Weighted cluster bounds for the infinite-U Hubbard model on the chain at n = 2/5

Spin-½ electrons move on an infinite one-dimensional lattice, and the operators c are projected so that no site is doubly occupied. The bonds are j–(j+1). Each site has two bonds.

  H = −Σ_bonds t T_ij,

with T_ij = Σ_σ (c†_iσ c_jσ + h.c.) and n_i = n_i↑ + n_i↓. Here t = 1. There are n = 2/5 electrons per site, and e is the ground-state energy per site. How well do clusters of 2 to 10 sites bound e from below?

Bounds are rounded outwards (lower ones down, upper ones up). Unless stated otherwise, gaps and percentages come from the printed numbers.

Single bonds. First write H as a sum of two-site operators h.
  1 per cell: h = −T_12. With N = 0 to 2 electrons the lowest levels are 0, −1 and 0.
A bond holds N = 4/5 on average, and the cheapest mixture has N = 0 and 1, with weights 1/5 and 4/5, so e ≥ 1/5 × (0) + 4/5 × (−1) = −0.8000.

Upper bounds come from trial states. Uncorrelated sites, filled at random, have energy 0. A Fermi sea with one fixed spin direction on each site (a net spin of 0.20 per site) gives e ≤ −0.6054. Matrix-product states of bond dimension 16 and 40 give e ≤ −0.6053 and −0.6054, the last with Sᶻ = 1/5 per cell. A gap is the distance from a lower bound to −0.6054, relative to the energy 0.6054 gained over the uncorrelated sites.

Anderson's clusters. Averaging a ground state over the lattice's symmetries keeps its energy and gives equivalent terms equal means. So if a cluster operator h has the same total coefficient, for each type of term, as one cell of H − μ Σ n_i, then e − 0.4μ = ⟨h⟩, which is at least the lowest level λ of h over all sectors of particle number and Sᶻ. Each bound has its own best μ, and a cluster's means refer to a mixture of the lowest states of h with the right density. The table gives the lower bound on e when each total is shared equally, and when the shares are optimized.
row | sites | bonds | largest sector | equal weights | optimized | gap | seconds
(a) | 0 1 2 | 2 | 6 | −0.7072 | −0.6929 | 14% | <0.1
(b) | 0 1 2 3 | 3 | 12 | −0.6630 | −0.6473 | 6.9% | <0.1
(c) | 0 1 2 3 4 | 4 | 30 | −0.6831 | −0.6473 | 6.9% | <0.1
(d) | 0 1 2 3 4 5 | 5 | 90 | −0.6454 | −0.6264 | 3.5% | 0.1
(e) | 0 1 2 3 4 5 6 | 6 | 210 | −0.6458 | −0.6231 | 2.9% | 0.2
(f) | 0 1 2 3 4 5 6 7 | 7 | 560 | −0.6402 | −0.6193 | 2.3% | 0.4
(g) | 0 1 2 3 4 5 6 7 8 | 8 | 1680 | −0.6334 | −0.6156 | 1.7% | 0.8
(h) | 0 1 2 3 4 5 6 7 8 9 | 9 | 4200 | −0.6381 | −0.6156 | 1.7% | 6
With equal weights (c), (e) and (h) each lose to some smaller cluster. Optimized, (d) with 6 sites beats every equal-weight row.

Number the sites as listed, from 1. Row (a) has bonds 12 23. Its optimized weights, at μ = −0.29, round to
  h = −(T_12 + T_23)/2 + 0.29 n_2.
With 0, 1, 2, … electrons the lowest levels are about 0.00, −0.577, −0.577, 0.29. The proved minimum gives e ≥ −0.5769 − 0.29 × 0.4 = −0.6929.

Row (c) has bonds 12 23 34 45. Its optimized weights, at μ = −0.42, round to
  h = −0.28(T_12 + T_45)/2 − 0.72(T_23 + T_34)/2 − 0.03(n_1 + n_5)/2 + 0.24(n_2 + n_4)/2 + 0.21 n_3.
The levels are about 0.00, −0.38, −0.479, −0.477, −0.27, 0.42. The proved minimum gives e ≥ −0.4793 − 0.42 × 0.4 = −0.6473.

Row (d) has bonds 12 23 34 45 56. Its optimized weights, at μ = −0.6, round to
  h = −0.22(T_12 + T_56)/2 − 0.48(T_23 + T_45)/2 − 0.3 T_34 + 0.05(n_1 + n_6)/2 + 0.21(n_2 + n_5)/2 + 0.34(n_3 + n_4)/2.
The levels are about 0.00, −0.29, −0.387, −0.385, −0.28, 0.01, 0.60. The proved minimum gives e ≥ −0.3874 − 0.6 × 0.4 = −0.6274. A separate certificate, not shown, has less rounded coefficients, and its own minimum over all particle numbers gives −0.6264.

Row (g) has bonds 12 23 34 45 56 67 78 89. In its certificate, at μ = −0.65, h is the sum over rows of the coefficient times the average of the operators.
operators | equal share | mean at equal shares (uncertified) | optimized coefficient, rounded
T_ij, total −1:
  T_12, T_89 | 1/4 | 0.74 | −0.076
  T_23, T_78 | 1/4 | 0.59 | −0.2
  T_34, T_67 | 1/4 | 0.59 | −0.324
  T_45, T_56 | 1/4 | 0.62 | −0.4
n_i, total 0.65:
  n_1, n_9 | 2/9 | 0.33 | 0.025
  n_2, n_8 | 2/9 | 0.47 | 0.09
  n_3, n_7 | 2/9 | 0.37 | 0.17
  n_4, n_6 | 2/9 | 0.43 | 0.235
  n_5 | 1/9 | 0.40 | 0.13
The levels are about 0.00, −0.22, −0.320, −0.356, −0.355, −0.327, −0.25, −0.08, 0.20, 0.65. The proved minimum gives e ≥ −0.3557 − 0.65 × 0.4 = −0.6157. A separate certificate with less rounded coefficients gives −0.6156. Equal weights let ⟨T_12⟩ exceed ⟨T_34⟩ by 0.15, and the optimum brings both to about 0.62.

Reweighting (g) gains 0.0178, or 64% of its gap at equal weights. By the unrounded bounds of separate runs, reweighting only T_ij gives 32% of that gain and only n_i gives 24%.

Result: −0.6156 ≤ e ≤ −0.6054, a gap of 1.7%. The lower bound comes from the separate certificate for row (g).